Delsarte–Yudin bounds for 51 pure states on ℂP³ with the Gaussian core exp(−3r²)

N = 51 pure states of a system with 4 levels act as classical particles. Unit vectors x and y have the distance r = √(1 − |⟨x,y⟩|²). The energy E sums exp(−3r²) over all 1275 pairs, and E₀ is its minimum.

Bounds are rounded outwards (lower ones down, upper ones up). Gaps come from the printed bounds, and shares of the gap are rounded so that they add up.

With t = |⟨x,y⟩|², a pair has f(t) = exp(3t − 3). The zonal polynomials of ℂP³ are P₁ = (4t − 1)/3, P₂ = (15t² − 10t + 1)/6, P₃ = (56t³ − 63t² + 18t − 1)/10, P₄ = (210t⁴ − 336t³ + 168t² − 28t + 1)/15, … By the addition theorem, each structure factor S_k = 1 + (2/51) Σ_pairs P_k(t) is a sum of squares. For h = Σ c_k P_k,
E = 1300.5 c₀ − 25.5 h(1) + Σ_pairs (f − h) + 25.5 Σ_(k≥1) c_k S_k,
so E₀ ≥ 1300.5 c₀ − 25.5 h(1) if h ≤ f and c₁, c₂, … ≥ 0.

Where should h touch f? The uniform moments are ⟨t^j⟩ = 1/4, 1/10, 1/20, 1/35, … If S₁ to S_m vanished, a particle's 50 partners would have Σ t^j = 51⟨t^j⟩ − 1 = 47/4, 41/10, 31/20, 16/35, … up to j = m. Rule m, the Gauss or Radau quadrature for these sums, puts w partners at each root t of a polynomial. As f's derivatives are nonnegative, its Hermite interpolant there is an h ≤ f. Each has c_k ≥ 0, and proves E₀ ≥ 25.5 Σ w f. The last column is the rule's own 1 + Σ w P_(m+1)(t), which no real configuration can make negative. All entries are calculated from the unrounded t and w.
m | polynomial | t (w) | f(t) | lower bound | S_(m+1)
1 | 200t − 47 | 0.235 (50) | 0.1008 | 128.4 | −3.3
2 | t(235t − 82) | 0 (16.33), 0.349 (33.67) | 0.04979, 0.1418 | 142.50 | −0.67
3 | 525t² − 230t + 11 | 0.055 (22.57), 0.383 (27.43) | 0.05866, 0.1573 | 143.769 | 1.9
At m = 4, the rule has a root outside (0, 1). Rule 3 has S₅ = 1.3, S₆ = 0.22, S₇ = 1.4, S₈ = 1.0, S₉ = 0.92, and nothing negative up to k = 16, so by duality those degrees add nothing.

For an explicit h of degree 3, round the nodes to 0.05, 0.05, 0.4, 0.4 (doubled where h is tangent). Calculated unrounded and shown to 6 decimals, f's divided differences are
order 0: 0.057844, 0.057844, 0.165299, 0.165299
order 1: 0.173533, 0.307013, 0.495897
order 2: 0.381372, 0.539667
order 3: 0.452274
h = 0.057844 + 0.173533(t − 0.05) + 0.381372(t − 0.05)² + 0.452274(t − 0.05)²(t − 0.4)
= 0.049669 + 0.154617t + 0.155235t² + 0.452274t³
= 0.12646 + 0.338954 P₁ + 0.265617 P₂ + 0.080763 P₃.
Here f − h = (t − 0.05)²(t − 0.4)² f⁽⁴⁾(ξ)/24 ≥ 0, h(1) = 0.81179 and E₀ ≥ 143.76.

The best of 1000 numerical descents has, numerically, 28 kinds of site, with t from 0.0001 to 0.530. Its verified energy gives 143.769 ≤ E₀ ≤ 143.936. Random positions average 163.43, so the correlation energy (the amount that the upper bound saves) is 19.49. Relative to the correlation energy, the gap is 80% at degree 1, 7.4% at 2 and 0.86% at 3.

Of the remaining gap of 0.167, Σ (f − h) supplies 68.8% (all shares are uncertified, and from unrounded values). Here the trial's pairs are assigned to the relaxed optimum's nearest shell in t:
r | partners, relaxed | partners, trial | share of gap
0.785 | 27.4 | 27.8 | 44.2%
0.972 | 22.6 | 22.2 | 24.6%
The S_k supply 31.2%. Forbidding P_k at degree 3 adds the last column to the relative gap. A 0 means zero within the solvers' tolerance.
k | c_k | relaxed S_k | trial S_k | share of gap | loss
1 | 0.338 | 0 | 1.9×10⁻⁵ | 0.1% | 354%
2 | 0.263 | 0 | 0.00054 | 2.2% | 78%
3 | 0.0791 | 0 | 0.024 | 28.9% | 6.5%

No slack term can exceed the gap, so a ground state has every r ≥ 0.14 (by interval bounds on the last f − h; the trial's least is 0.685) and S₁ ≤ 0.167/(25.5c₁) ≤ 0.020.